Searching for the best lower bound from a fixed number of operators: 4 electrons in 4 orbitals of [CH₂=CHCH₂···H···Cl]⁻ with H1 1.32 Å from C2 and 1.51 Å from Cl

The reacting complex [CH₂=CHCH₂···H···Cl]⁻, with H1 1.32 Å from C2 and 1.51 Å from Cl, in a straight line. Bond lengths in Å: C2–C3 1.49. We keep 4 electrons in 4 localized RHF/6-31G* orbitals, and freeze the other 38. Filled in the mean field: 1 = σ(C2–C3), 2 = σ(H1–C2). Empty: 3 = σ*(C2–C3), 4 = σ*(C2–H1–Cl).

Let a_p and b_p remove an up and a down electron from orbital p, and E_pq = a_p†a_q + b_p†b_q. Then H = Σ h_pq E_pq + ½ Σ (pq|rs) (E_pq E_rs − δ_qr E_ps) is defined by these rounded integrals, with h_pq = h_qp and (pq|rs) = (qp|rs) = (rs|pq). Any others are set to zero. That can drop small repulsion integrals. With that and the rounding, this H is only a model of the active space. Energies are in millihartree.
h11 = −2069, h22 = −1747, h33 = −1101, h44 = −830, h12 = −122, h13 = −138, h14 = −41, h23 = −59, h24 = −188, h34 = −20
(11|11) = 713, (11|22) = 412, (11|33) = 643, (11|44) = 346, (22|22) = 609, (22|33) = 431, (22|44) = 548, (33|33) = 636, (33|44) = 364, (44|44) = 602
(12|12) = 22, (13|13) = 150, (14|14) = 11, (23|23) = 23, (24|24) = 131, (34|34) = 14
(11|12) = 8, (11|13) = −16, (11|14) = 6, (11|23) = 30, (11|24) = 90, (11|34) = 6, (22|12) = 28, (22|13) = 85, (22|14) = 19, (22|23) = 10, (22|24) = 23, (22|34) = 8, (33|12) = 6, (33|13) = 2, (33|14) = 5, (33|23) = 21, (33|24) = 99, (44|12) = 19, (44|13) = 72, (44|14) = 15, (44|23) = 3, (44|24) = −64, (44|34) = 7
(12|13) = 10, (12|14) = 14, (12|23) = 16, (12|24) = 3, (12|34) = 14, (13|14) = 3, (13|23) = −6, (13|24) = 35, (13|34) = −2, (14|23) = 12, (14|34) = 11, (23|24) = 4, (23|34) = 16, (24|34) = −4

E₀ is the lowest energy of this finite-basis H for 4 electrons with total spin 0. ⟨H⟩ is linear in the moments γ_pq = ⟨E_pq⟩ and Γ(pq|rs) = ⟨E_pq E_rs⟩ − δ_qr γ_ps, the spin-free one- and two-electron reduced density matrices (RDMs). As H is real, we can take the state to be real, with γ_pq = γ_qp and Γ(pq|rs) = Γ(rs|pq) = Γ(qp|sr). Minimizing ⟨H⟩ over all values of the moments that meet a chosen set of necessary conditions is a semidefinite program, and gives a lower bound (the variational 2-RDM method, or bootstrap).

Our operators are the excitations E_pq, the triplet excitations M_pq = √6 b_p†a_q, the singlet pairs S_pq = b_q a_p + b_p a_q, the triplet pairs T_pq = √6 a_q a_p, the hole pairs S† and T†, and c_p = √2 a_p and c†. The square roots only clear fractions. Averaging a state over all directions of its spin leaves γ and Γ unchanged, so we always do so, for trial states too. Then γ and Γ determine the averages of our operators' products. Normal ordering gives
⟨E_pq†E_rs⟩ = δ_pr γ_qs + Γ(qp|rs)
⟨M_pq†M_rs⟩ = 3δ_pr γ_qs − Γ(qp|rs) − 2Γ(qs|rp)
⟨S_pq†S_rs⟩ = Γ(pr|qs) + Γ(ps|qr)
For holes, add 2δ_pq w_rs + 2δ_rs w_pq − δ_ps w_rq − δ_rq w_ps to each Γ(pq|rs), where w = δ − γ.

The N-representability conditions that we impose are:
- Sum rules, two for the number of electrons and one for the total spin: Σ γ_pp = 4, Σ_r Γ(pq|rr) = 3γ_pq and Σ_r Γ(pr|rq) = 0.
- Box bounds: 0 ≤ γ_pp ≤ 2, 0 ≤ Γ(pp|qq) ≤ 4, and any other γ is within ±1 and Γ within ±2.
- ⟨A†A⟩ ≥ 0 for each single operator A above.
- The square O†O has ⟨O†O⟩ ≥ 0 for every real combination O of the operators in a chosen basis, so that their moment matrix ⟨A†B⟩ is positive semidefinite. It has a block for each type of operator, and the constant 1 counts as type E. Complete blocks give the P (S, T), Q (S†, T†) and G (E, M) conditions.

This H is small enough to diagonalize, so we do that first. To make a trial state, we take the main kets of the exact lowest state, and optimize and round their amplitudes. This trial state, which we don't normalize, gives an upper bound. In its kets, pq creates the singlet pair a_p†b_q† + a_q†b_p†, and pp creates a_p†b_p†.
ψ = 500|11 22⟩ − 41|11 44⟩ − 39|22 33⟩ − 5|11 24⟩ − 5|11 33⟩ + 5|12 34⟩ − 4|12 33⟩ − 4|13 24⟩ + 3|33 44⟩
Its energy is U ≈ −4730.490, and its correlation energy, counted from its first ket, is 24. The orbitals hold 1.99, 1.99, 0.01 and 0.01 electrons. By the gap we mean U minus the lower bound, and by a gain or loss a rise or fall of the lower bound. We also solve with complete blocks beforehand, and use that bound and E₀ to judge our progress and decide when to stop.

We start with the operators that act only within orbitals {1, 3} or {2, 4}:
Complete blocks: c, c†
Block E: 1, E11, E13, E22, E24, E31, E33, E42, E44
Block M: M11, M13, M22, M24, M31, M33, M42, M44
Block S: all but S12, S14, S23 and S34
Block S†: all but S12†, S14†, S23† and S34†
Block T: T13, T24
Block T†: T13†, T24†
The bound is then −5394.

We may add 12 operators, and want the smallest gap. We first choose them greedily. At each step we look for single operators or small groups that would rule out the current minimizer, and shortlist them, mainly by cheap estimates that use ψ. We try each candidate by solving again, and keep the one that raises the bound most per operator. Those that we show or work through are picked afterwards: the winner, and a sample that favours large gains and violations. Choices are made before rounding, and ties or very near ties are broken arbitrarily. Gains, losses and computed bounds follow from the rounded gaps, so a very small gain or loss shows as zero. Moments, matrix entries, weights and other diagnostics are each rounded from unrounded values, so they can disagree in the last digits, or show as zero when small. Numbers are computed in floating point unless they are called proved. Proved bounds are rounded outwards, and the windows between them come from the printed numbers, as do percentages. By the minimizer we mean the optimal moments, taken near their analytic centre if they aren't unique.

The dual solution is a certificate: it writes ⟨H⟩ as the bound plus nonnegative terms, such as weighted squares. A term's slack is its value in ψ, so the slacks add up to the gap and show where the bound, or ψ, falls short. In a tight certificate, an operator's square can therefore have a large weight only if the operator nearly annihilates ψ. A certificate's split into squares isn't unique, so squares that we quote in different places can come from different splits.

Step 1. The gap is 664. We try 31 candidates, and show 13.
Terms with most slack, taking at most one from each block: 33(2 − Γ(23|44)) has 66; 26(2 − Γ(12|33)) has 52.
(a) The minimizer has Γ(12|22) = −2 (0.00 in ψ; coefficient 56 in ⟨H⟩, counting every term with this moment) and Γ(13|32) = 2 (0.00 in ψ; coefficient −12 in ⟨H⟩). For A = M12, B = M22 and C = M33,
⟨A†A⟩ = 3γ22 − 2Γ(11|22) − Γ(12|21) = 0
⟨A†B⟩ = −3Γ(12|22) = 6, ⟨B†B⟩ = 3γ22 − 3Γ(22|22) = 0.00
⟨A†C⟩ = −Γ(12|33) − 2Γ(13|32) = −6, ⟨B†C⟩ = −Γ(22|33) − 2Γ(23|32) = 0, ⟨C†C⟩ = 3γ33 − 3Γ(33|33) = 0.00
So O = A − 0.7B + 0.7C has ⟨O†O⟩ = −17, against less than 0.1 in ψ.
Adding M12 would constrain Γ(12|33), Γ(12|22), Γ(12|31), Γ(11|23) and 7 more, whose box-bound terms have slack 52 + 47 + 45 + 42 + 144 = 330. It gains 334.
(b) The minimizer has Γ(14|33) = 2 (0.00 in ψ; coefficient 10 in ⟨H⟩), Γ(14|44) = −2 (0.00 in ψ; coefficient 30 in ⟨H⟩), γ33 = 0.02, γ44 = 0.02, Γ(14|41) = 0.00, Γ(33|33) = 0.02, Γ(33|44) = 0.03 and Γ(44|44) = 0.02. For O = E14 − 0.7 E33 + 0.7 E44,
⟨O†O⟩ = [γ44 + Γ(14|41)] + 0.49[γ33 + Γ(33|33)] + 0.49[γ44 + Γ(44|44)] − 1.4Γ(14|33) + 1.4Γ(14|44) − 0.98Γ(33|44) = 0.02 + 0.02 + 0.02 − 2.80 − 2.80 − 0.03 = −5.57, against 0.03 in ψ.
Adding E14 would constrain Γ(14|33), Γ(11|14), Γ(14|22), Γ(13|14) and 3 more, whose box-bound terms have slack 36 + 29 + 20 + 12 + 23 = 120. It gains 135.
(c) The minimizer has Γ(22|34) = −2 (0.00 in ψ; coefficient 16 in ⟨H⟩), Γ(23|42) = −2 (0.00 in ψ; coefficient 8 in ⟨H⟩), γ34 = 0.02, Γ(22|33) = 0, Γ(22|44) = 0.00, Γ(23|32) = 0 and Γ(24|42) = 0.00. For O = M23 − M24,
⟨O†O⟩ = [3γ33 − 2Γ(22|33) − Γ(23|32)] + [3γ44 − 2Γ(22|44) − Γ(24|42)] − 2[3γ34 − 2Γ(22|34) − Γ(23|42)] = 0.06 + 0.06 − 12.12 = −12.00, against less than 0.1 in ψ.
Adding M23 would constrain Γ(23|44), Γ(12|33), Γ(12|31), Γ(11|23) and 8 more, whose box-bound terms have slack 66 + 52 + 45 + 42 + 124 = 329. It gains 258.
Gains from other candidates: E12 → 257; E21 → 254; E23 → 225; M12, M21 and M41 → 412; M14 → 127; M21 → 324; M34 → 198; S12 → 214; S23 → 165; S12† → 254.
We keep M12, which moves an electron from σ(H1–C2) to σ(C2–C3) and flips its spin. Since M12 puts an electron into the nearly full σ(C2–C3), it nearly annihilates ψ, and its square averages to only 0.036 there. The new certificate has M12 in the square of M12 − 0.16 M13 − 0.1 M22 − 0.09 M42 + …, with weight 62, and its cross terms with M12 supply 40 of the coefficient 60 of Γ(11|23) in ⟨H⟩.

Step 2. The gap is 330. We try 34 candidates, and show 13.
Slack in each block or other part of the certificate, leaving out any that rounds to zero: box bounds 310, E 2, M 10, S 1, S† 1, c 2, c† 4.
Terms with most slack: 22(2 + Γ(23|33)) has 44; 20(2 − Γ(12|33)) has 40; 18(2 + Γ(14|44)) has 36.
(a) The minimizer has Γ(13|41) = −2 (0.00 in ψ; coefficient 6 in ⟨H⟩), γ33 = 0.03, γ34 = 0.00, γ44 = 0.02, Γ(13|31) = 0.00 and Γ(14|41) = −0.02. For O = E13 + E14,
⟨O†O⟩ = [γ33 + Γ(13|31)] + [γ44 + Γ(14|41)] + 2[γ34 + Γ(13|41)] = 0.03 + 0.00 − 4.00 = −3.97, against 0.01 in ψ.
Adding E14 would constrain Γ(14|44), Γ(13|14), Γ(14|33) and Γ(13|41), whose box-bound terms have slack 36 + 12 + 12 + 5 = 65. It gains 114.
(b) The minimizer has Γ(23|33) = −2 (0.00 in ψ; coefficient 42 in ⟨H⟩), Γ(22|33) = 0.06, Γ(23|32) = −0.03 and Γ(33|33) = 0.03. For O = M23 − M33,
⟨O†O⟩ = [3γ33 − 2Γ(22|33) − Γ(23|32)] + [3γ33 − 3Γ(33|33)] + 6Γ(23|33) = 0.00 + 0.00 − 12.00 = −12.00, against less than 0.1 in ψ.
Adding M23 would constrain Γ(23|33), Γ(12|33), Γ(23|44), Γ(13|23) and 4 more, whose box-bound terms have slack 44 + 40 + 28 + 24 + 49 = 185. It gains 187.
(c) The minimizer has Γ(23|24) = −2 (0.00 in ψ; coefficient 8 in ⟨H⟩) and Γ(13|23) = 2 (0.02 in ψ; coefficient −12 in ⟨H⟩). For A = M13, B = M24 and C = M32,
⟨A†A⟩ = 3γ33 − 2Γ(11|33) − Γ(13|31) = 0.09
⟨A†B⟩ = −2Γ(12|43) − Γ(13|42) = 0.06, ⟨B†B⟩ = 3γ44 − 2Γ(22|44) − Γ(24|42) = 0.07
⟨A†C⟩ = −3Γ(13|23) = −6, ⟨B†C⟩ = −3Γ(23|24) = 6, ⟨C†C⟩ = 3γ22 − 2Γ(22|33) − Γ(23|32) = 5.84
So O = A − B + C has ⟨O†O⟩ = −18, against 5.9 in ψ.
Adding M32 would constrain Γ(23|33), Γ(12|33), Γ(23|44), Γ(13|23) and 4 more, whose box-bound terms have slack 44 + 40 + 28 + 24 + 49 = 185. It gains 125.
Gains from other candidates: E21 → 44; E23 → 179; E34 → 92; M14, M34 and M43 → 233; M34 → 124; M43 → 125; S23 → 157; S14† → 104; S23† → 148; T12† → 3.
We keep M23, which moves an electron from σ*(C2–C3) to σ(H1–C2) and flips its spin. Since M23 takes an electron from the nearly empty σ*(C2–C3), it nearly annihilates ψ, and its square averages to only 0.0031 there. The new certificate has M23 in the square of M23 + 0.11 M44 + 0.11 M11 + 0.03 M31 + …, with weight 66, and its cross terms with M23 supply all of the coefficient −12 of Γ(13|23) in ⟨H⟩.

Step 3. The gap is 142.9. We try 33 candidates, and show 11.
Slack by part: box bounds 122, E 2, M 11, S 1, S† 1, c 2, c† 4.
Terms with most slack: 18(2 + Γ(14|44)) has 36; 14(2 − Γ(33|34)) has 28.
(a) The minimizer has Γ(13|41) = −2 (0.00 in ψ; coefficient 6 in ⟨H⟩), Γ(11|34) = −2 (0.00 in ψ; coefficient 12 in ⟨H⟩), γ11 = 1.97, γ33 = 0.03, Γ(11|11) = 1.97, Γ(33|44) = 0.01 and Γ(34|43) = 0.00. For O = M11 − M43,
⟨O†O⟩ = [3γ11 − 3Γ(11|11)] + [3γ33 − 2Γ(33|44) − Γ(34|43)] + 2[Γ(11|34) + 2Γ(13|41)] = 0.00 + 0.07 − 12.00 = −11.93, against less than 0.1 in ψ.
Adding M43 would constrain Γ(33|34), Γ(24|34), Γ(14|33), Γ(13|43) and 2 more, whose box-bound terms have slack 28 + 16 + 12 + 8 + 8 = 72. It gains 74.5.
(b) The minimizer has Γ(13|41) = −2 (0.00 in ψ; coefficient 6 in ⟨H⟩) and Γ(11|34) = −2 (0.00 in ψ; coefficient 12 in ⟨H⟩). For A = S13† and B = S14†,
⟨A†A⟩ = 2 − γ11 − γ33 + Γ(11|33) + Γ(13|31) = 0.00
⟨A†B⟩ = −γ34 + Γ(11|34) + Γ(13|41) = −4.00, ⟨B†B⟩ = 2 − γ11 − γ44 + Γ(11|44) + Γ(14|41) = 0.03
So O = A + B has ⟨O†O⟩ = −8.0, against 0.01 in ψ.
Adding S14† would constrain Γ(14|44), Γ(13|43), Γ(11|34) and Γ(13|41), whose box-bound terms have slack 36 + 8 + 5 + 3 = 52. It gains 61.9.
(c) The minimizer has γ44 = 0.02. For O = M11 − M34,
⟨O†O⟩ = [3γ11 − 3Γ(11|11)] + [3γ44 − 2Γ(33|44) − Γ(34|43)] + 2[Γ(11|34) + 2Γ(13|41)] = 0.00 + 0.04 − 12.00 = −11.96, against less than 0.1 in ψ.
Adding M34 would constrain Γ(33|34), Γ(24|34), Γ(14|33), Γ(13|43) and 2 more, whose box-bound terms have slack 28 + 16 + 12 + 8 + 8 = 72. It gains 69.3.
Gains from other candidates: E12 → 7.8; E14 → 68.5; E41 → 57.2; E43 → 60.1; M14 → 65.6; M14, M34 and M41 → 128.1; S14 → 50.9; S34† → 21.9.
We keep M43, which moves an electron from σ*(C2–C3) to σ*(C2–H1–Cl) and flips its spin. The new certificate has M43 in the square of M12 − 0.34 M13 − 0.27 M43 − 0.1 M24 + …, with weight 50, and its cross terms with M43 supply all of the coefficient −8 of Γ(24|34) in ⟨H⟩.

Step 4. The gap is 68.4. We try 29 candidates, and show 11.
Terms with most slack: 18(2 − Γ(11|14)) has 36; 6.0(2 + Γ(13|14)) has 12.
(a) The minimizer has Γ(12|24) = 1.95 (0.00 in ψ; coefficient 6 in ⟨H⟩), Γ(11|22) = 3.91, Γ(12|21) = −1.96, Γ(14|22) = −1.16, Γ(22|44) = 0.00 and Γ(24|42) = 0.00. For O = S24 − 0.4 S12,
⟨O†O⟩ = [Γ(22|44) + Γ(24|42)] + 0.16[Γ(11|22) + Γ(12|21)] − 0.8[Γ(12|24) + Γ(14|22)] = 0.00 + 0.31 − 0.63 = −0.32, against 0.32 in ψ.
Adding S12 gains 5.6.
(b) The minimizer has Γ(11|14) = 2 (0.00 in ψ; coefficient 12 in ⟨H⟩), γ11 = 1.97, γ14 = −0.03, γ44 = 0.02, Γ(11|11) = 1.97, Γ(11|44) = 0.03 and Γ(14|41) = −0.02. For O = M11 + M14,
⟨O†O⟩ = [3γ11 − 3Γ(11|11)] + [3γ44 − 2Γ(11|44) − Γ(14|41)] + 2[3γ14 − 3Γ(11|14)] = 0.00 + 0.02 − 12.18 = −12.16, against less than 0.1 in ψ.
Adding M14 would constrain Γ(11|14), Γ(13|14) and Γ(13|34), whose box-bound terms have slack 36 + 12 + 8 = 56. It gains 58.3.
(c) For O = S11† − S14†,
⟨O†O⟩ = [4 − 4γ11 + 2Γ(11|11)] + [2 − γ11 − γ44 + Γ(11|44) + Γ(14|41)] − 2[2Γ(11|14) − 2γ14] = 0.06 + 0.02 − 8.12 = −8.04, against 0.04 in ψ.
Adding S14† would constrain Γ(11|14), whose box-bound term has slack 36. It gains 35.3.
Gains from other candidates: E14 → 57.9; E21 → 10.2; E41 → 47.8; E43 → 8.1; M21 → 7.7; M41 → 55.6; S14 → 35.8; S12† → 9.3.
We keep M14, which moves an electron from σ*(C2–H1–Cl) to σ(C2–C3) and flips its spin.

In tables, O combines the new operators, and perhaps some already in the basis, so that its square has a negative average at the minimizer.

Steps 5 to 10, showing only what we keep:
step | gap | add | O | ⟨O†O⟩ | in ψ | gain
5 | 10.06 | M21 | M13 − M21 | −0.72 | 0.079 | 5.21
6 | 4.85 | M32 | M13 − 0.5 M24 + 0.1 M32 − 0.07 M31 | −0.027 | 0.056 | 1.38
7 | 3.47 | M41 | M11 + 0.9 M23 + 0.7 M13 − 0.5 M24 − 0.1 M41 | −0.040 | 0.063 | 0.55
8 | 2.915 | E12 | E33 + 0.9 E11 − 0.9 E12 − 0.9 E22 − 0.9 E44 | −0.010 | 0.0078 | 0.247
9 | 2.668 | E34 | E34 − 0.9 E13 | −0.033 | 0.026 | 0.618
10 | 2.050 | E21, E43 | E12 − E43 − 0.9 E21 + 0.9 E34 | −0.019 | 0.017 | 0.672

With 11 operators added, the bound is −4731.868 and the gap is 1.378. We stop here, because the gap is already small enough. From now on we allow only 11 operators, instead of 12.

Later choices can make earlier ones redundant, so we next try swaps. We take out each of the added operators in turn, try up to 20 likely others in its place, and list the best of them. For up to seven rounds we make the best swap, unless it gains very little. After the first round, a table may show only the best swap and a random sample of the others.

Swap 1. The gap is 1.378.
Terms with most slack: the square of E22 + 0.97 E44 + 0.69 E12 − 1.99 + … with weight 68 has 0.42; the square of M22 + 0.49 M44 − 0.46 M13 + 0.34 M11 + … with weight 129 has 0.22.
The off-diagonal moments that lower the minimizer's energy most, relative to ψ, are γ13 = 0.005 (0.001 in ψ; coefficient −276 in ⟨H⟩), Γ(24|24) = −0.169 (−0.163 in ψ; coefficient 131 in ⟨H⟩) and Γ(23|23) = −0.041 (−0.020 in ψ; coefficient 23 in ⟨H⟩).
take out | gap without it | put in | gap then
E12 | 2.120 | E32 | 1.875
E21 | 1.918 | T14 | 1.723
E34 | 1.811 | E32 | 1.677
E43 | 1.727 | E32 | 1.587
M12 | 1.411 | E23 | 1.295
M14 | 2.559 | E14 | 1.358
M21 | 1.452 | E23 | 1.255
M23 | 3.98 | E23 | 1.429
M32 | 1.676 | E32 | 1.386
M41 | 1.459 | E23 | 1.309
M43 | 1.599 | M34 | 1.366
Without M21, the minimizer has Γ(13|32) = 0.0020 (−0.0014 in ψ; coefficient −12 in ⟨H⟩), Γ(13|23) = 0.027 (0.016 in ψ; coefficient −12 in ⟨H⟩), γ11 = 1.99, γ33 = 0.0141, Γ(13|13) = −0.158, Γ(13|31) = 0.0001 and Γ(23|32) = −0.0123. For O = E13 − E23 + 0.1 E31,
⟨O†O⟩ = [γ33 + Γ(13|31)] + [γ33 + Γ(23|32)] + 0.01[γ11 + Γ(13|31)] − 2Γ(13|32) + 0.2Γ(13|13) − 0.2Γ(13|23) = 0.0142 + 0.0018 + 0.0199 − 0.0040 − 0.0316 − 0.0054 = −0.0051, against 0.0025 in ψ.
We swap M21 for E23.

Swap 2. The gap is 1.255.
Slack by part: E 0.58, M 0.42, S 0.04, S† 0.16, T 0.03, T† 0.03.
take out | gap without it | put in | gap then
E12 | 2.852 | M21 | 2.025
E23 | 1.452 | M34 | 1.338
E43 | 1.660 | S34 | 1.471
M32 | 1.402 | E14 | 1.168
M43 | 1.461 | E14 | 1.055
Without M43, the minimizer has Γ(13|41) = −0.007 (0.000 in ψ; coefficient 6 in ⟨H⟩) and γ34 = −0.0034 (−0.0004 in ψ; coefficient −40 in ⟨H⟩). For A = E13, B = E14 and C = E31,
⟨A†A⟩ = γ33 + Γ(13|31) = 0.014
⟨A†B⟩ = γ34 + Γ(13|41) = −0.011, ⟨B†B⟩ = γ44 + Γ(14|41) = 0.001
⟨A†C⟩ = Γ(13|13) = −0.16, ⟨B†C⟩ = Γ(13|14) = −0.02, ⟨C†C⟩ = γ11 + Γ(13|31) = 1.99
So O = A + B + 0.1C has ⟨O†O⟩ = −0.023, against 0.0025 in ψ.
We swap M43 for E14.

Swap 3. The gap is 1.055.
take out | gap without it | put in | gap then
E21 | 1.832 | T14 | 1.662
E23 | 1.530 | M34 | 1.269
E34 | 1.841 | E32 | 1.704
M12 | 1.104 | E32 | 0.993
M14 | 1.318 | S34 | 1.069
M23 | 1.471 | S34 | 1.139
Without M12, the minimizer has Γ(23|23) = −0.039 (−0.020 in ψ; coefficient 23 in ⟨H⟩) and Γ(14|32) = −0.0005 (0.0000 in ψ; coefficient 24 in ⟨H⟩). For A = E23, B = E14, C = E32 and D = E31,
⟨A†A⟩ = γ33 + Γ(23|32) = 0.00098
⟨A†B⟩ = Γ(14|32) = −0.00050, ⟨B†B⟩ = γ44 + Γ(14|41) = 0.0010
⟨A†C⟩ = Γ(23|23) = −0.039, ⟨B†C⟩ = Γ(14|23) = −0.015, ⟨C†C⟩ = γ22 + Γ(23|32) = 1.97
⟨A†D⟩ = Γ(13|23) = 0.023, ⟨B†D⟩ = Γ(13|14) = 0.005, ⟨C†D⟩ = γ12 + Γ(13|32) = 0.00, ⟨D†D⟩ = γ11 + Γ(13|31) = 1.99
So O = A + 0.6B + 0.02C − 0.01D has ⟨O†O⟩ = −0.00071, against 0.00027 in ψ.
We swap M12 for E32.

Swap 4. The gap is 0.993.
Terms with most slack: the square of E22 + 0.99 E44 + 0.38 E12 − 2 + … with weight 261 has 0.43; the square of M22 + 0.65 M44 + 0.29 M11 + 0.08 M24 + … with weight 103 has 0.15.
take out | gap without it | put in | gap then
E21 | 2.374 | M12 | 1.731
E23 | 1.418 | M34 | 1.173
E34 | 1.724 | M43 | 1.595
M14 | 1.203 | S34 | 0.982
M23 | 1.292 | S34 | 0.994
M41 | 1.018 | E41 | 0.974
We swap M41 for E41.

Swap 5. The gap is 0.974.
take out | gap without it | put in | gap then
E12 | 2.111 | M21 | 1.753
E32 | 1.109 | S12 | 1.048
E43 | 1.687 | M43 | 1.498
M14 | 1.197 | S34 | 0.960
M23 | 1.256 | S34 | 0.978
Without M14, the minimizer has Γ(33|34) = −0.0080 (0.000 in ψ; coefficient 0 in ⟨H⟩), Γ(11|11) = 1.99, Γ(13|13) = −0.158, Γ(13|14) = −0.010, Γ(33|33) = 0.013, Γ(33|44) = 0.002 and Γ(34|43) = −0.001. For O = S33 + S34 + 0.1 S11,
⟨O†O⟩ = 2Γ(33|33) + [Γ(33|44) + Γ(34|43)] + 0.02Γ(11|11) + 4Γ(33|34) + 0.4Γ(13|13) + 0.4Γ(13|14) = 0.026 + 0.001 + 0.040 − 0.032 − 0.063 − 0.004 = −0.032, against 0.0027 in ψ.
We swap M14 for S34.

Swap 6. The gap is 0.960.
take out | gap without it | put in | gap then
E12 | 2.497 | M21 | 1.744
E14 | 2.655 | S14 | 1.202
E21 | 2.422 | M21 | 1.825
E23 | 1.579 | M14 | 1.373
E32 | 1.097 | S12 | 0.992
E34 | 1.712 | S14 | 1.583
E41 | 1.001 | S12 | 0.966
E43 | 1.668 | M43 | 1.521
M23 | 1.038 | S12† | 0.970
M32 | 0.997 | S12 | 0.956
S34 | 1.197 | M14 | 0.974
These swaps would gain very little, if anything, so we stop.

A greedy search favours the blocks that it has already opened. So for each block that lacks more than 4 operators at the start, we also try filling it first, and using the others only once it stops gaining. In both stages we undo any last steps that gain little per operator. These are the operators picked, with the gap after each:
Block E first: E12 → 407; E23 → 180.7; E14 → 68.3; E43 → 7.20; E21 → 3.11; E34 → 2.355; E32 → 1.739; E41 → 1.455; S34 → 1.090; M23 → 0.997; S12 → 0.956.
Block M first: M12 → 330; M23 → 142.9; M43 → 68.4; M14 → 10.06; M21 → 4.85; M32 → 3.47; M41 → 2.915; M34 → 2.683; E12, E21 and E34 → 1.652.
We also try a beam search, with a tighter shortlist. It extends each basis by only its most promising candidates, and keeps the best four such bases of each size, counting those with equal gaps as one. It ends with the same operators as the greedy search.

We can also work downwards, by completing blocks and then repeatedly dropping the new operators that the certificate needs least, until few enough are left:
blocks completed | new operators | gap with them all | left after pruning | gap
all | 32 | 0.897 | E12, E14, E21, E23, E32, E34, E41, E43, M32, S12, S34 | 0.998

The best choice that we kept is E12, E14, E21, E23, E32, E34, E41, E43, M23, S12 and S34, with a gap of 0.956 against the greedy 1.378. It has 5 operators in common with the greedy choice.

Completing every block, which gives all of P, Q and G, would leave a gap of 0.897. Adding the T1 and T2 conditions as well, ⟨O†O + OO†⟩ ≥ 0 for every cubic O, would leave 0.125.

The sum-of-squares certificate for the conditions that we chose, rounded to rational numbers and verified in exact arithmetic, proves E₀ ≥ −4731.447. These are some of its main squares:
weight | operator | slack
455 | E13 + 0.25 E22 + 0.23 E44 − 0.5 + … | 0.05
342 | E24 − 0.28 E44 − 0.24 E22 + 0.51 + … | 0.05
262 | E22 + 0.98 E44 + 0.38 E12 − 2 + … | 0.42
112 | S33 + 0.12 S44 + 0.1 S34 + 0.08 S11 + … | 0.04
109 | M24 + 0.25 M44 + 0.16 M13 − 0.08 M42 + … | 0.04
65 | M13 − 0.08 M31 + 0.04 M11 − 0.04 M23 + … | 0.03
The sum E22 + E44 counts the electrons in σ(H1–C2) and σ*(C2–H1–Cl) together, and that number fluctuates much less than its parts: its variance is 0.00052 in ψ, against 0.028 for E22 alone.
The sum E22 + E44 counts the electrons in σ(H1–C2) and σ*(C2–H1–Cl) together, and that number fluctuates much less than its parts: its variance is 0.00052 in ψ, against 0.028 for E44 alone.
To see why S33 and S11 go together, note that S33|22 33⟩ = S11|11 22⟩. These kets have amplitudes −39 and 500 in ψ, so they cancel in S33 + 0.078 S11. Its square averages to 0.00091 in ψ, against 0.025 for S33 alone.

With the trial state, we have proved −4731.447 ≤ E₀ ≤ −4730.490, a window of 0.957, or 4.0% of ψ's correlation energy. Our earlier diagonalization gave E₀ ≈ −4730.615, so the lower bound is off by 0.832 and the upper by 0.125.